Slowest relaxation of a stirred mixture of 3 species

N particles react by
A + B ⇌ A + C, k = 2 forward, 2 back
B + C ⇌ 2C, k = 3 forward, 3 back
at rates k·nn′/N, or k·n(n − 1)/N for like reactants. Bound the master equation's least nonzero decay rate Δ, over all compositions, as N → ∞.

All bounds are rounded outwards (lower ones down, upper ones up). The percentage width comes from the printed bounds.

Write dp/dt = −Hp/N. Detailed balance holds at A:B:C = 1:1:1, so H is similar to a sum of positive terms hᵢⱼ, one for each pair of particles. It conserves n(B) + n(C). Two particles: H = [[2,−2], [−2,2]] on AB,AC; H = [[3,−6], [−3,6]] on BC,CC; and H = 0 on any other pair. So a pair term has norm 9.

Upper bounds. The fractions obey a′ = 0, b′ = −2ab + 2ac − 3bc + 3c², c′ = 2ab − 2ac + 3bc − 3c². Near an equilibrium, linear observables are eigenfunctions up to an error of order 1/√N, so each nonzero eigenvalue x of the linearized dynamics is at least Δ. Among the species present, its matrix is minus the Jacobian. For absent species it is instead minus the rate matrix of one such particle in that background, which counts as lost when a reaction leaves two of them. A search for equilibria with low x gave these examples. By composition A:B:C,
1:0:0 has [[0,0,0], [0,2,−2], [0,−2,2]], x²(x − 4) = 0, so Δ ≤ 4.
0:1:0 has [[2,0,0], [0,0,0], [0,0,3]], x(x − 2)(x − 3) = 0, so Δ ≤ 2.
0:1:1 has [[0,0,0], [0,3,−3], [0,−3,3]]/2, x²(x − 3) = 0, so Δ ≤ 3.
1:6:6 has [[0,0,0], [0,20,−20], [0,−20,20]]/13, x²(13x − 40) = 0, so Δ ≤ 40/13.
1:1:1 has [[0,0,0], [0,5,−5], [0,−5,5]]/3, x²(3x − 10) = 0, so Δ ≤ 10/3.
1:2:2 has [[0,0,0], [0,8,−8], [0,−8,8]]/5, x²(5x − 16) = 0, so Δ ≤ 16/5.

Lower bounds. H² sums products of pair terms that coincide (≥ 0), share one particle (T) or are disjoint (R ≥ 0). If T + tR ≥ κH for n particles and some fixed t, averaging over the n-subsets of N particles gives T + tR(n − 3)/(N − 3) ≥ κH(N − 2)/(n − 2). For large N the left side is at most H², so Δ ≥ κ/(n − 2). For n = 3, κ is the least generalized eigenvalue away from the zero mode. On the classes of connected states on which H acts:
AAB,AAC: H = [[4,−4], [−4,4]], T = [[16,−16], [−16,16]], κ = 4
ABB,ABC,ACC: H = [[4,−2,0], [−4,7,−10], [0,−5,10]], T = [[8,−14,20], [−28,64,−100], [20,−50,80]], κ² − 10κ + 6 = 0, κ = 5 − √19
BBC,BCC,CCC: H = [[6,−6,0], [−6,12,−18], [0,−6,18]], T = [[18,−54,108], [−54,180,−378], [36,−126,270]], κ² − 18κ + 9 = 0, κ = 9 − 6√2
So Δ ≥ 0.514.
For n = 4, t = 1, κ is the least generalized eigenvalue away from the zero mode. On the classes of connected states on which H acts:
AAAB,AAAC: H = [[6,−6], [−6,6]], T + R = [[48,−48], [−48,48]], κ = 8
AABB,AABC,AACC: H = [[8,−4,0], [−8,11,−14], [0,−7,14]], T + R = [[64,−60,56], [−120,192,−264], [56,−132,208]], 7κ² − 160κ + 636 = 0, κ = (80 − 2√487)/7
ABBB,ABBC,ABCC,ACCC: H = [[6,−2,0,0], [−6,12,−10,0], [0,−10,18,−24], [0,0,−8,24]], T + R = [[24,−28,20,0], [−84,178,−230,240], [60,−230,484,−822], [0,80,−274,582]], 4κ³ − 165κ² + 1457κ − 1824 = 0, κ = 1.496
BBBC,BBCC,BCCC,CCCC: H = [[9,−6,0,0], [−9,18,−18,0], [0,−12,27,−36], [0,0,−9,36]], T + R = [[54,−108,108,0], [−162,432,−648,648], [108,−432,1026,−1944], [0,108,−486,1296]], (κ − 18)(κ² − 45κ + 54) = 0, κ = (45 − 3√201)/2
So Δ ≥ 0.616.

Lower bounds on Δ as n grows. Knabe's version uses only the n-particle gap ε and the pair term's norm, and the other columns are κ/(n − 2):
n | largest matrix | gap ε of H ≥ | Knabe (ε − 9)/(n − 2) | t = 0 | t = 1 | t = 100 | seconds
3 | 3 | 5 | none | 0.514 | 0.514 | 0.514 | 0.02
4 | 4 | 6.141 | none | 0.514 | 0.616 | 0.982 | 0.03
5 | 5 | 7.425 | none | 0.514 | 0.718 | 1.40 | 0.03
7 | 7 | 10.4 | 7/25 | 0.514 | 0.919 | 1.86 | 0.06
10 | 10 | 15.75 | 27/32 | 0.514 | 1.21 | 1.980 | 0.06
15 | 15 | 25.96 | 1.30 | 0.514 | 1.63 | 1.9960 | 0.1
25 | 25 | 46.4 | 1.62 | 0.514 | 1.83 | 1.9980 | 0.2

So 1.9980 ≤ Δ ≤ 2, a width of 0.10% of the upper bound. A worst state (uncertified) at n = 25, t = 100 has mean composition 4:96:≈0%, against 0:100:0% for the best equilibrium above.